Which orbitals give the best lower bound from a few operators: one C–H σ bond and one C–N σ bond of azomethane with its N3–C4 bond stretched to 3.20 Å

Azomethane (C₂H₆N₂, SMILES C/N=N/C, with its heavy atoms numbered from the left), with its N3–C4 bond stretched from 1.43 to 3.20 Å. Bond lengths in Å: C4–H8 1.09. We keep 4 electrons in 4 atom-centred combinations of RHF/6-31G orbitals, and freeze the other 28. They are 1 = p(N3→C4), 2 = p(C4→N3), 3 = sp(C4→H8), 4 = s(H8).

Let a_p and b_p remove an up and a down electron from orbital p, and E_pq = a_p†a_q + b_p†b_q. Then H = Σ h_pq E_pq + ½ Σ (pq|rs) (E_pq E_rs − δ_qr E_ps) is defined by these rounded integrals, with h_pq = h_qp and (pq|rs) = (qp|rs) = (rs|pq). Any others are set to zero. That can drop small repulsion integrals, apart from their mean field, which we add to h. With that and the rounding, this H is only a model of the active space. Energies are in millihartree.
h11 = −1045, h22 = −1421, h33 = −1610, h44 = −1324, h12 = −44, h13 = 3, h14 = 3, h23 = −57, h24 = 29, h34 = −425
(11|11) = 660, (11|22) = 213, (11|33) = 174, (11|44) = 147, (22|22) = 527, (22|33) = 541, (22|44) = 338, (33|33) = 792, (33|44) = 490, (44|44) = 821
(12|12) = 4, (23|23) = 55, (24|24) = 6, (34|34) = 13
(11|12) = −13, (11|23) = 10, (11|24) = 5, (22|12) = −6, (22|13) = −2, (22|23) = 15, (22|24) = 11, (22|34) = −9, (33|12) = −12, (33|14) = −2, (33|23) = 5, (33|34) = 5, (44|12) = −2, (44|14) = −6, (44|23) = −4, (44|24) = −23, (44|34) = 23
(13|23) = −3, (23|24) = 2, (24|34) = −3

E₀ is the lowest energy of this finite-basis H for 4 electrons with total spin 0. ⟨H⟩ is linear in the moments γ_pq = ⟨E_pq⟩ and Γ(pq|rs) = ⟨E_pq E_rs⟩ − δ_qr γ_ps, the spin-free one- and two-electron reduced density matrices (RDMs). As H is real, we can take the state to be real, with γ_pq = γ_qp and Γ(pq|rs) = Γ(rs|pq) = Γ(qp|sr). Minimizing ⟨H⟩ over all values of the moments that meet a chosen set of necessary conditions is a semidefinite program, and gives a lower bound (the variational 2-RDM method, or bootstrap).

Our operators are the excitations E_pq, the triplet excitations M_pq = √6 b_p†a_q, the singlet pairs S_pq = b_q a_p + b_p a_q, the triplet pairs T_pq = √6 a_q a_p, the hole pairs S† and T†, and c_p = √2 a_p and c†. The square roots only clear fractions. Averaging a state over all directions of its spin leaves γ and Γ unchanged, so we always do so, for trial states too. Then γ and Γ determine the averages of our operators' products. Normal ordering gives
⟨E_pq†E_rs⟩ = δ_pr γ_qs + Γ(qp|rs)
⟨M_pq†M_rs⟩ = 3δ_pr γ_qs − Γ(qp|rs) − 2Γ(qs|rp)

The N-representability conditions that we impose are:
- Sum rules, two for the number of electrons and one for the total spin: Σ γ_pp = 4, Σ_r Γ(pq|rr) = 3γ_pq and Σ_r Γ(pr|rq) = 0.
- Box bounds: 0 ≤ γ_pp ≤ 2, 0 ≤ Γ(pp|qq) ≤ 4, and any other γ is within ±1 and Γ within ±2.
- ⟨A†A⟩ ≥ 0 for each single operator A above.
- The square O†O has ⟨O†O⟩ ≥ 0 for every real combination O of the operators in a chosen basis, so that their moment matrix ⟨A†B⟩ is positive semidefinite. It has a block for each type of operator, and the constant 1 counts as type E. Complete blocks give the P (S, T), Q (S†, T†) and G (E, M) conditions.

This H is small enough to diagonalize, so we do that first. To make a trial state, we take the main kets of the exact lowest state, and optimize and round their amplitudes. This trial state, which we don't normalize, gives an upper bound. In its kets, pq creates the singlet pair a_p†b_q† + a_q†b_p†, and pp creates a_p†b_p†.
ψ = 20|12 34⟩ + 19|12 33⟩ + 15|12 44⟩ + 9|11 33⟩ + 8|11 34⟩ + 5|11 44⟩ + 5|22 34⟩ + 4|22 33⟩ + 4|22 44⟩ − 2|14 33⟩ + |13 44⟩
Its energy is U ≈ −4262.472, and its correlation energy, counted from the determinant of its most occupied natural orbitals, is 111. The orbitals hold 1.05, 0.95, 1.11 and 0.89 electrons. By the gap we mean U minus the lower bound, and by a gain or loss a rise or fall of the lower bound. We also solve with complete blocks beforehand, and use that bound and E₀ to judge our progress and decide when to stop.

We start with these operators in the basis:
Complete blocks: S, S†, T, T†
The bound is then −4303.1.

A complete block is the same condition in any orbitals, but a few operators are not, and nor are the box bounds. We add up to 9 operators in these orbitals, and then start again in localized orbitals that span the same space. To set that budget, we made a first run in each set of orbitals, not shown here. Each could go past 9 operators while its gap was still large, but had to stop once it had 21 or more. They added 9 and 14 respectively. We took the smallest number, but at least 9. At each step we look for single operators or small groups that would rule out the current minimizer, and shortlist them, mainly by cheap estimates that use ψ. We try each candidate by solving again, and keep the one that raises the bound most per operator. Those that we show or work through are picked afterwards: the winner, and a sample that favours large gains and violations. Choices are made before rounding, and ties or very near ties are broken arbitrarily. Gains, losses and computed bounds follow from the rounded gaps, so a very small gain or loss shows as zero. Moments, matrix entries, weights and other diagnostics are each rounded from unrounded values, so they can disagree in the last digits, or show as zero when small. Numbers are computed in floating point unless they are called proved. Proved bounds are rounded outwards, and the windows between them come from the printed numbers, as do percentages. By the minimizer we mean the optimal moments, taken near their analytic centre if they aren't unique.

In tables, O combines the new operators, and perhaps some already in the basis, so that its square has a negative average at the minimizer.

Steps 1 and 2, showing only what we keep:
step | gap | add | O | ⟨O†O⟩ | in ψ | gain
1 | 40.6 | E11, E33, E34 | E33 − 0.8 E11 − 0.4 E34 | −0.44 | 0.20 | 23.6
2 | 17.01 | E43, E44 | E11 − E43 − 0.8 E33 + 0.8 E44 | −0.10 | 0.15 | 9.17

The dual solution is a certificate: it writes ⟨H⟩ as the bound plus nonnegative terms, such as weighted squares. A term's slack is its value in ψ, so the slacks add up to the gap and show where the bound, or ψ, falls short. In a tight certificate, an operator's square can therefore have a large weight only if the operator nearly annihilates ψ. A certificate's split into squares isn't unique, so squares that we quote in different places can come from different splits.

Step 3. The gap is 7.84. We try 19 candidates, and show 7.
The off-diagonal moments that lower the minimizer's energy most, relative to ψ, are Γ(23|32) = −0.62 (−0.52 in ψ; coefficient 55 in ⟨H⟩, counting every term with this moment), Γ(12|33) = 0.80 (0.65 in ψ; coefficient −24 in ⟨H⟩), γ12 = 0.594 (0.582 in ψ; coefficient −88 in ⟨H⟩) and γ24 = −0.051 (−0.037 in ψ; coefficient 58 in ⟨H⟩).
add | O | ⟨O†O⟩ | in ψ | gain
E12 | E33 − E44 − 0.8 E34 + 0.8 E43 − 0.2 E12 | −0.052 | 0.046 | 0.68
E21 | E33 − 0.6 E34 + 0.6 E43 − 0.5 E11 − 0.5 E44 − 0.2 E21 | −0.045 | 0.044 | 0.82
M11, M12, M33 | M12 − 0.26 M11 − 0.1 M33 | −0.010 | 0.020 | 0.19
M11, M12, M44 | M12 − 0.26 M11 + 0.1 M44 | −0.010 | 0.020 | 0.17
M21, M33, M34 | M34 − 0.7 M33 + 0.4 M21 | −0.062 | 0.082 | 0.30
M21, M34, M44 | M34 + 0.7 M44 + 0.4 M21 | −0.066 | 0.079 | 0.35
M21, M43, M44 | M43 − 0.9 M44 − 0.4 M21 | −0.036 | 0.10 | 0.07
We keep E21, which moves an electron from p(N3→C4) to p(C4→N3). The new certificate has E21 in the square of E33 − 0.78 E34 − 0.7 E44 − 0.021 E21 + …, with weight 142, and its cross terms with E21 supply −5.9 of the coefficient −24 of Γ(12|33) in ⟨H⟩.

Step 4. The gap is 7.02. We try 15 candidates, and show 6.
Terms with most slack, taking at most one from each block: the square of S23 − 0.86 S24 + 0.21 S14 − 0.16 S13 + … with weight 55 has 1.9; the square of S23† + 0.73 S24† + 0.2 S34† − 0.19 S13† + … with weight 62 has 1.9.
add | O | ⟨O†O⟩ | in ψ | gain
1 | E44 + 0.48 E34 − 0.33 E43 + 0.15 E11 − 1.2 | −0.0014 | 0.0014 | 0.37
E12 | E44 − 0.8 E11 − 0.5 E43 + 0.3 E12 + 0.3 E34 | −0.043 | 0.036 | 0.79
E32 | E33 − 0.8 E34 − 0.67 E44 + 0.55 E43 − 0.25 E11 − 0.1 E32 | −0.0034 | 0.0050 | 0.34
M11, M12, M33 | M12 − 0.26 M11 − 0.06 M33 | −0.0056 | 0.0087 | 0.08
M21, M33, M34 | M34 − 0.7 M33 + 0.2 M21 | −0.010 | 0.026 | 0.04
M21, M34, M44 | M34 + 0.7 M44 + 0.2 M21 | −0.012 | 0.024 | 0.06
We keep E12, which moves an electron from p(C4→N3) to p(N3→C4).

Step 5. The gap is 6.23. We try 14 candidates, and show 7.
Slack in each block or other part of the certificate, leaving out any that rounds to zero: E 0.7, S 2.3, S† 3.0, T 0.1, T† 0.1.
add | O | ⟨O†O⟩ | in ψ | gain
1 | E11 − 0.39 E33 + 0.31 E34 − 0.2 E12 + 0.12 E21 − 0.9 | −0.0048 | 0.0046 | 0.49
E22 | E11 − 0.8 E22 − 0.6 E33 + 0.5 E34 − 0.4 E12 + 0.2 E21 | −0.024 | 0.012 | 0.49
E24 | E44 − 0.92 E33 + 0.82 E34 − 0.73 E43 + 0.08 E12 − 0.05 E24 | −0.00093 | 0.0069 | 0.11
E32 | E33 − 0.8 E34 − 0.66 E44 + 0.56 E43 − 0.28 E11 − 0.1 E32 | −0.0031 | 0.0040 | 0.33
E32, E42 | E32 + 0.8 E42 | −0.018 | 0.018 | 0.40
E42 | E33 − 0.8 E34 − 0.67 E44 + 0.57 E43 − 0.28 E11 + 0.07 E42 | −0.0018 | 0.0032 | 0.25
M11, M12 | M12 − 0.25 M11 | −0.0039 | 0.0018 | 0.04
We keep the constant.

Step 6. The gap is 5.74. We try 8 candidates.
Off the diagonal, the energy is lowered most by Γ(23|32) = −0.62 (−0.52 in ψ; coefficient 55 in ⟨H⟩), γ12 = 0.596 (0.582 in ψ; coefficient −88 in ⟨H⟩), γ24 = −0.054 (−0.037 in ψ; coefficient 58 in ⟨H⟩) and Γ(12|33) = 0.679 (0.655 in ψ; coefficient −24 in ⟨H⟩).
add | O | ⟨O†O⟩ | in ψ | gain
E13 | E11 − 0.21 E12 + 0.126 E21 + 0.02 E43 + 0.015 E13 − 1.02 | −0.000079 | 0.0011 | 0.08
E14 | E11 − 0.21 E12 + 0.126 E21 + 0.02 E14 + 0.02 E43 − 1.02 | −0.000076 | 0.0011 | 0.06
E23 | E44 − 0.96 E33 + 0.87 E34 − 0.73 E43 + 0.07 E12 − 0.05 E23 | −0.00032 | 0.0058 | 0.12
E24 | E44 + 0.45 E34 − 0.36 E43 + 0.03 E12 − 0.03 E24 − 1 | −0.00021 | 0.0018 | 0.12
E31 | E11 − 0.51 E33 − 0.48 E44 − 0.21 E12 + 0.125 E21 + 0.03 E31 | −0.00015 | 0.0021 | 0.04
E32 | E11 − 0.51 E33 − 0.49 E44 − 0.21 E12 + 0.13 E21 + 0.06 E32 | −0.00073 | 0.0015 | 0.05
E41 | E11 − 0.51 E33 − 0.48 E44 − 0.21 E12 + 0.126 E21 − 0.04 E41 | −0.00026 | 0.0025 | 0.04
E42 | E11 − 0.51 E33 − 0.49 E44 − 0.21 E12 + 0.13 E21 − 0.04 E42 | −0.00052 | 0.0014 | 0.03
We keep E23, which moves an electron from sp(C4→H8) to p(C4→N3).

With 9 operators added, the bound is −4268.09 and the gap is 5.62.

The sum-of-squares certificate for the conditions that we chose, rounded to rational numbers and verified in exact arithmetic, proves E₀ ≥ −4268.09. These are some of its main squares:
weight | operator | slack
292 | E44 + 0.6 E34 − 0.47 E43 − 0.75 + … | 0.5
93 | S34† + 0.75 S33† + 0.51 S44† − 0.09 S24† + … | 0.5
37 | S34 − 0.68 S33 − 0.52 S44 − 0.15 S22 + … | 0.1
The operator E44 − 0.9 E43 takes an electron from the antibonding combination of s(H8) and sp(C4→H8), φ4 − 0.9φ3 (where φ_p is orbital p), which holds only 0.018 electrons. So its square averages to only 0.045 in ψ, against 1.2 for E44 alone.
The operator S34† + 0.9 S44† puts an electron into the bonding combination of sp(C4→H8) and s(H8), φ3 + 0.9φ4, which already holds 1.98 electrons. So its square averages to only 0.024 in ψ, against 1.1 for S34† alone.
The operator S34 − 0.9 S33 takes an electron from the antibonding combination of s(H8) and sp(C4→H8), φ4 − 0.9φ3, which holds only 0.018 electrons. So its square averages to only 0.031 in ψ, against 1.2 for S34 alone.

With the trial state, we have proved −4268.09 ≤ E₀ ≤ −4262.47, a window of 5.62, or 5.1% of ψ's correlation energy. Our earlier diagonalization gave E₀ ≈ −4264.29, so the lower bound is off by 3.80 and the upper by 1.82.

Now take localized orbitals. In terms of the first set of orbitals χ, they are:
1 = σ(N3–C4) ≈ 0.77χ1 + 0.64χ2
2 = σ(C4–H8) ≈ 0.75χ3 + 0.66χ4
3 = σ*(N3–C4) ≈ 0.64χ1 − 0.77χ2
4 = σ*(C4–H8) ≈ 0.66χ3 − 0.75χ4
The integrals are rounded afresh, so E₀ may change a little:
h11 = −1245, h22 = −1909, h33 = −1220, h44 = −1023, h12 = −9, h13 = 194, h14 = −31, h23 = 17, h24 = −84, h34 = 39
(11|11) = 405, (11|22) = 273, (11|33) = 394, (11|44) = 267, (22|22) = 687, (22|33) = 335, (22|44) = 633, (33|33) = 419, (33|44) = 329, (44|44) = 633
(12|12) = 15, (13|13) = 185, (14|14) = 11, (23|23) = 23, (24|24) = 157, (34|34) = 17
(11|12) = 13, (11|13) = 64, (11|14) = −6, (11|23) = −12, (11|24) = 44, (11|34) = −7, (22|12) = −10, (22|13) = −138, (22|14) = 26, (22|23) = 4, (22|24) = 3, (22|34) = 2, (33|12) = 12, (33|13) = 5, (33|14) = −4, (33|23) = −11, (33|24) = 70, (33|34) = −2, (44|12) = −12, (44|13) = −134, (44|14) = 23, (44|23) = 5, (44|24) = −19, (44|34) = 6
(12|13) = −3, (12|14) = 6, (12|23) = −18, (12|24) = 15, (12|34) = −12, (13|14) = −9, (13|23) = 4, (13|24) = −42, (13|34) = −10, (14|23) = −10, (14|24) = −10, (14|34) = −11, (23|24) = −8, (23|34) = 16, (24|34) = 6

As before, we first diagonalize H, solve with complete blocks, and make a trial state:
ψ = 200|11 22⟩ − 100|22 33⟩ − 18|11 44⟩ − 14|13 22⟩ + 9|33 44⟩ + 6|22 34⟩ − 5|12 34⟩ + 3|24 33⟩ − 2|11 24⟩ − 2|11 33⟩ + 2|12 33⟩ + |11 34⟩ − |12 44⟩ + |13 44⟩
Its energy is U ≈ −4264.878, and its correlation energy, counted from its first ket, is 111. The orbitals hold 1.59, 1.98, 0.41 and 0.02 electrons.

With the same starting basis, the bound is −4303.6.

Step 1. The gap is 38.7. We try 12 candidates, and show 8.
Slack by part: S 6.5, S† 7.8, T 12.2, T† 12.2.
(a) The minimizer has Γ(13|24) = 0.57 (0.04 in ψ; coefficient −84 in ⟨H⟩), Γ(13|42) = 0.13 (−0.02 in ψ; coefficient −84 in ⟨H⟩), γ11 = 1.58, γ33 = 0.42, γ44 = 0.06, Γ(13|13) = −0.79, Γ(13|31) = 0.01 and Γ(24|42) = 0.00. For O = E24 − 0.7 E13 − 0.6 E31,
⟨O†O⟩ = [γ44 + Γ(24|42)] + 0.49[γ33 + Γ(13|31)] + 0.36[γ11 + Γ(13|31)] − 1.4Γ(13|42) − 1.2Γ(13|24) + 0.84Γ(13|13) = 0.06 + 0.21 + 0.57 − 0.18 − 0.68 − 0.66 = −0.68, against 0.12 in ψ.
Adding E13, E24 and E31 gains 24.4.
(b) For O = E24 − 0.3 E31,
⟨O†O⟩ = [γ44 + Γ(24|42)] + 0.09[γ11 + Γ(13|31)] − 0.6Γ(13|24) = 0.060 + 0.143 − 0.342 = −0.139, against 0.14 in ψ.
Adding E24 and E31 gains 6.8.
Gains from other candidates: E24, E31 and E42 → 16.4; M12, M14 and M32 → 0.1; M12 and M34 → 0.2; M21 and M43 → 0.1; M23 and M41 → 0.1; M23, M41 and M43 → 0.2.
We keep E13, E24 and E31. To see why E13 and E31 go together, note that E13|22 33⟩ = E31|11 22⟩. These kets have amplitudes −100 and 200 in ψ, so they cancel in E13 + 0.5 E31. Its square averages to 0.022 in ψ, against 0.41 for E13 alone. The new certificate has E31 in the square of E24 − 0.52 E13 − 0.38 E31, with weight 77, and its cross terms with E31 supply −59 of the coefficient −84 of Γ(13|24) in ⟨H⟩.

Step 2. The gap is 14.27. We try 22 candidates, and show 8.
Terms with most slack: the square of E24 − 0.52 E13 − 0.38 E31 with weight 77 has 3.2; the square of S22† + 0.73 S23† − 0.46 S12† − 0.2 S24† + … with weight 88 has 1.9.
(a) The minimizer has Γ(13|24) = 0.21 (0.04 in ψ; coefficient −84 in ⟨H⟩), Γ(24|24) = −0.26 (−0.18 in ψ; coefficient 157 in ⟨H⟩), γ11 = 1.60, γ22 = 1.96, γ44 = 0.036, Γ(13|31) = 0.01, Γ(13|42) = −0.09 and Γ(24|42) = −0.001. For O = E24 − 0.1 E31 + 0.1 E42,
⟨O†O⟩ = [γ44 + Γ(24|42)] + 0.01[γ11 + Γ(13|31)] + 0.01[γ22 + Γ(24|42)] − 0.2Γ(13|24) + 0.2Γ(24|24) − 0.02Γ(13|42) = 0.035 + 0.016 + 0.020 − 0.042 − 0.052 + 0.002 = −0.021, against 0.011 in ψ.
Adding E42 gains 5.04.
(b) The minimizer has Γ(12|41) = −0.07 (0.02 in ψ; coefficient 12 in ⟨H⟩). For A = M11, B = M24 and C = M13,
⟨A†A⟩ = 3γ11 − 3Γ(11|11) = 0.034
⟨A†B⟩ = −Γ(11|24) − 2Γ(12|41) = 0.047, ⟨B†B⟩ = 3γ44 − 2Γ(22|44) − Γ(24|42) = 0.10
⟨A†C⟩ = 3γ13 − 3Γ(11|13) = 0.21, ⟨B†C⟩ = −2Γ(12|43) − Γ(13|42) = −0.14, ⟨C†C⟩ = 3γ33 − 2Γ(11|33) − Γ(13|31) = 1.17
So O = A − 0.6B − 0.2C has ⟨O†O⟩ = −0.057, against 0.023 in ψ.
Adding M11, M13 and M24 gains 0.72.
(c) The minimizer has Γ(44|44) = 0.036 (0.016 in ψ). For A = M44 and B = M43,
⟨A†A⟩ = 3γ44 − 3Γ(44|44) = 0.0001
⟨A†B⟩ = 3γ34 − 3Γ(34|44) = −0.083, ⟨B†B⟩ = 3γ33 − 2Γ(33|44) − Γ(34|43) = 1.13
So O = A + 0.1B has ⟨O†O⟩ = −0.0052, against 0.0091 in ψ.
Adding M43 and M44 gains 0.11.
Gains from other candidates: E21 → 0.23; E33 → 3.14; E33 and E42 → 9.71; M13, M24 and M33 → 0.49; M33 and M44 → 0.08.
We keep E42, which moves an electron from σ(C4–H8) to σ*(C4–H8). Note that E24|11 44⟩ = E42|11 22⟩. These kets have amplitudes −18 and 200 in ψ, so they cancel in E24 + 0.09 E42. Its square averages to 0.0021 in ψ, against 0.018 for E24 alone. The new certificate has E42 in the square of E24 − 0.12 E13 + 0.12 E42 − 0.11 E31, with weight 263, and its cross terms with E42 supply 62 of the coefficient 157 of Γ(24|24) in ⟨H⟩.

Step 3. The gap is 9.23. We try 17 candidates, and show 6.
Terms with most slack: the square of S23† − 0.49 S12† + 0.17 S22† − 0.17 S24† + … with weight 83 has 1.4; the square of S34 − 0.43 S14 + 0.2 S23 + 0.13 S44 + … with weight 79 has 1.3.
add | O | ⟨O†O⟩ | in ψ | gain
E11 | E24 − 0.6 E13 − 0.37 E31 + 0.14 E42 − 0.1 E11 | −0.013 | 0.027 | 0.66
E11, E22 | E24 − 0.2 E11 + 0.2 E22 + 0.1 E42 | −0.041 | 0.025 | 4.66
E21 | E24 − 0.5 E21 + 0.1 E42 − 0.06 E31 | −0.0025 | 0.0075 | 0.15
E22 | E24 + 0.1 E13 + 0.1 E42 + 0.03 E22 | −0.0018 | 0.0024 | 0.18
E33 | E24 + 0.2 E33 + 0.1 E42 | −0.039 | 0.024 | 4.67
M11, M24, M31 | M11 − 0.6 M24 − 0.1 M31 | −0.055 | 0.025 | 0.30
We keep E33, which counts the electrons in σ*(N3–C4).

Step 4. The gap is 4.56. We try 22 candidates, and show 7.
Slack by part: single operators 0.01, E 0.49, S 1.37, S† 1.80, T 0.44, T† 0.45.
Terms with most slack: the square of S23† − 0.71 S12† − 0.15 S24† + 0.08 S34† + … with weight 67 has 1.2; the square of S34 − 0.72 S14 + 0.2 S24 + 0.18 S23 + … with weight 54 has 1.0.
Off the diagonal, the energy is lowered most by Γ(24|24) = −0.203 (−0.178 in ψ; coefficient 157 in ⟨H⟩), Γ(13|44) = 0.012 (−0.001 in ψ; coefficient −268 in ⟨H⟩) and Γ(13|24) = 0.08 (0.04 in ψ; coefficient −84 in ⟨H⟩).
add | O | ⟨O†O⟩ | in ψ | gain
1 | E24 + 0.24 E13 + 0.1 E42 + 0.07 E31 + 0.06 | −0.0010 | 0.0022 | 0.03
E12, E14, E34 | E14 + 0.8 E34 − 0.2 E12 | −0.020 | 0.022 | 0.24
E14 | E14 − 0.7 E24 − 0.1 E42 | −0.0043 | 0.0071 | 0.11
E32 | E24 + 0.1 E42 − 0.04 E31 + 0.04 E33 − 0.02 E32 | −0.00032 | 0.0015 | 0.13
M11, M22 | M22 + 0.6 M11 | −0.010 | 0.011 | 0.03
M11, M24, M42 | M24 + 0.8 M11 − 0.1 M42 | −0.032 | 0.010 | 0.04
M24, M33, M42 | M24 − 0.7 M33 − 0.1 M42 | −0.027 | 0.0091 | 0.04
We keep E32, which moves an electron from σ(C4–H8) to σ*(N3–C4). The new certificate has E32 in the square of E24 + 0.1 E42 − 0.08 E31 − 0.012 E32 + …, with weight 354, and its cross terms with E32 supply −8.3 of the coefficient −16 of Γ(23|24) in ⟨H⟩.

Step 5. The gap is 4.43. We try 20 candidates, and show 10.
(a) The minimizer has Γ(12|21) = −1.565 (−1.574 in ψ; coefficient 15 in ⟨H⟩). For A = M22 and B = M11,
⟨A†A⟩ = 3γ22 − 3Γ(22|22) = 0.007
⟨A†B⟩ = −Γ(11|22) − 2Γ(12|21) = −0.023, ⟨B†B⟩ = 3γ11 − 3Γ(11|11) = 0.029
So O = A + 0.6B has ⟨O†O⟩ = −0.010, against 0.011 in ψ.
Adding M11 and M22 gains 0.02.
(b) The minimizer has Γ(14|43) = −0.015 (−0.001 in ψ; coefficient −22 in ⟨H⟩), Γ(12|43) = 0.091 (0.04 in ψ; coefficient −24 in ⟨H⟩), Γ(14|41) = −0.025 (−0.014 in ψ; coefficient 11 in ⟨H⟩), γ22 = 1.98, γ24 = −0.037, γ44 = 0.026, Γ(12|21) = −1.57, Γ(12|41) = 0.045 and Γ(34|43) = 0.004. For O = E14 + 0.8 E34 − 0.2 E12,
⟨O†O⟩ = [γ44 + Γ(14|41)] + 0.64[γ44 + Γ(34|43)] + 0.04[γ22 + Γ(12|21)] + 1.6Γ(14|43) − 0.4[γ24 + Γ(12|41)] − 0.32Γ(12|43) = 0.001 + 0.019 + 0.016 − 0.024 − 0.003 − 0.029 = −0.020, against 0.022 in ψ.
Adding E12, E14 and E34 gains 0.23, and separately they gain 0.06, 0.07 and 0.02.
(c) The minimizer has Γ(14|41) = −0.025 (−0.014 in ψ; coefficient 11 in ⟨H⟩) and Γ(14|43) = −0.015 (−0.001 in ψ; coefficient −22 in ⟨H⟩). For A = E14, B = E34 and C = E32,
⟨A†A⟩ = γ44 + Γ(14|41) = 0.001
⟨A†B⟩ = Γ(14|43) = −0.015, ⟨B†B⟩ = γ44 + Γ(34|43) = 0.03
⟨A†C⟩ = Γ(14|23) = 0.09, ⟨B†C⟩ = γ24 + Γ(23|34) = −0.04, ⟨C†C⟩ = γ22 + Γ(23|32) = 1.57
So O = A + 0.3B − 0.05C has ⟨O†O⟩ = −0.0092, against 0.0073 in ψ.
Adding E14 and E34 gains 0.14, and separately they gain 0.07 and 0.02.
Gains from other candidates: the constant → 0.03; E14 → 0.07; E21, E23 and E43 → 0.17; E22 → 0.03; M11, M24 and M42 → 0.04; M22 and M33 → 0.00; M33 and M44 → 0.02.
We keep E12, E14 and E34.

At step 4 we also tried adding many operators at once and pruning them, but got no better small group. With 9 operators added, the bound is −4269.08 and the gap is 4.20.

The sum-of-squares certificate for the conditions that we chose, rounded to rational numbers and verified in exact arithmetic, proves E₀ ≥ −4269.08. These are some of its main squares:
weight | operator | slack
367 | E24 + 0.1 E42 − 0.09 E13 − 0.08 E31 + … | 0.44
174 | S13† + 0.34 S11† − 0.14 S24† + 0.1 S33† + … | 0.09
55 | S33 + 0.58 S13 + 0.54 S11 + 0.15 S24 + … | 0.14
Since E24 puts an electron into the nearly full σ(C4–H8), it nearly annihilates ψ, and its square averages to only 0.018 there.

With the trial state, we have proved −4269.08 ≤ E₀ ≤ −4264.87, a window of 4.21, or 3.8% of ψ's correlation energy. Our earlier diagonalization gave E₀ ≈ −4265.19, so the lower bound is off by 3.89 and the upper by 0.32.

Each set of orbitals has its own trial state, and complete blocks would leave them gaps of 3.65 and 2.092. So to compare them, we give how far each gap is above that:
operators added, at most | atom-centred orbitals | localized orbitals
0 | 36.9 | 36.6
2 | 36.9 | 36.6
4 | 13.36 | 7.14
5 | 4.19 | 2.47
7 | 2.58 | 2.34
9 | 1.97 | 2.11